Four strictly correlated electrons in a row of two model atoms

On a continuous line, the density ρ is a sum of normalized peaks, with weights 2 for exp(−|x|) and 2 for exp(−2|x − 2|). Pairs at distance d repel with w = 1/(d + 1). V is the least mean repulsion of any plan, a joint distribution of the four positions with density ρ.

Bounds on the repulsion are rounded outwards (lower ones down, upper ones up), but the terms of a sum to the nearest. Gaps come from the printed numbers.

Let N(x) be the mean number to the left of x. For falling, convex w, Seidl's plan is optimal (Colombo, De Pascale and Di Marino): draw t uniformly from (0, 1), and put the electrons where N(x) = t, t + 1, t + 2 and t + 3. It keeps the count in every interval as steady as whole numbers allow. Here the electrons' territories meet at x = −0.02, 1.33 and 2.07.

To bound its energy, cut t into K equal slices. Since w is convex, a pair's mean repulsion in a slice is at least w at its mean distance (Jensen), and at most the chord of w there, drawn across all distances that the positions' ranges allow (w at the least, if they are unbounded). For K = 5, with the chords from unrounded positions:
t | ranges of the positions | mean positions | repulsion ≥ | ≤
0 to 0.2 | −∞ to −1.61, −0.02 to 0.19, 1.33 to 1.56, 2.07 to 2.19 | −2.611, 0.083, 1.449, 2.125 | 0.2707 + 0.1976 + 0.1743 + 0.4227 + 0.3287 + 0.5967 ≥ 1.990 | 2.212
0.2 to 0.4 | −1.61 to −0.92, 0.19 to 0.44, 1.56 to 1.73, 2.19 to 2.34 | −1.23, 0.31, 1.64, 2.26 | 0.3937 + 0.2584 + 0.2227 + 0.4292 + 0.3390 + 0.6173 ≥ 2.260 | 2.291
0.4 to 0.6 | −0.92 to −0.52, 0.44 to 0.73, 1.73 to 1.86, 2.34 to 2.56 | −0.709, 0.584, 1.795, 2.446 | 0.4361 + 0.2854 + 0.2407 + 0.4523 + 0.3494 + 0.6057 ≥ 2.369 | 2.397
0.6 to 0.8 | −0.52 to −0.24, 0.73 to 1.05, 1.86 to 1.97, 2.56 to 2.96 | −0.3727, 0.8931, 1.9161, 2.7366 | 0.4413 + 0.3041 + 0.2434 + 0.4943 + 0.3517 + 0.5493 ≥ 2.384 | 2.416
0.8 to 1 | −0.24 to −0.02, 1.05 to 1.33, 1.97 to 2.07, 2.96 to ∞ | −0.12, 1.20, 2.02, 3.59 | 0.4310 + 0.3185 + 0.2123 + 0.5495 + 0.2950 + 0.3891 ≥ 2.195 | 2.474

Averaging over the slices, with the last upper bound standing for V in gap/V:
K | V ≥ | V ≤ | gap/V | time
1 | 2.19 | 3.96 | 79% | <0.01 s
2 | 2.21 | 2.74 | 24% | 0.01 s
5 | 2.2396 | 2.3580 | 5.3% | 0.02 s
20 | 2.2496 | 2.2652 | 0.69% | 0.06 s
100 | 2.25125 | 2.25306 | 0.080% | 0.3 s
500 | 2.251442 | 2.251675 | 0.010% | 1 s

The dual certificate is the Kantorovich potential u, whose slope at x is the leftward force from the other electrons when one is at x. With u(−∞) = 0, uncertified and from unrounded positions:
x | ρ | N(x) | the others | u′ | u
−4 | 0.018 | 0.018 | 0.0, 1.4, 2.1 | 0.08 | 0.50
−3 | 0.050 | 0.050 | 0.0, 1.4, 2.1 | 0.12 | 0.60
−2 | 0.14 | 0.136 | 0.1, 1.5, 2.1 | 0.19 | 0.76
−1 | 0.37 | 0.370 | 0.4, 1.7, 2.3 | 0.30 | 1.00
0 | 1.0 | 1.018 | −4.0, 1.4, 2.1 | 0.25 | 1.33
1 | 0.64 | 1.767 | −0.3, 2.0, 2.9 | 0.19 | 1.49
2 | 2.1 | 2.865 | −0.2, 1.1, 3.2 | −0.18 | 1.61
3 | 0.32 | 3.815 | −0.2, 1.1, 2.0 | −0.42 | 1.12
4 | 0.055 | 3.963 | −0.1, 1.3, 2.0 | −0.23 | 0.81

Moving the peaks, with their shapes fixed (K = 200):
centres | V ≥ | V ≤
0, 1 | 2.64658 | 2.64732
0, 1.5 | 2.44549 | 2.44624
0, 3 | 1.93617 | 1.93686
0, 4 | 1.71771 | 1.71831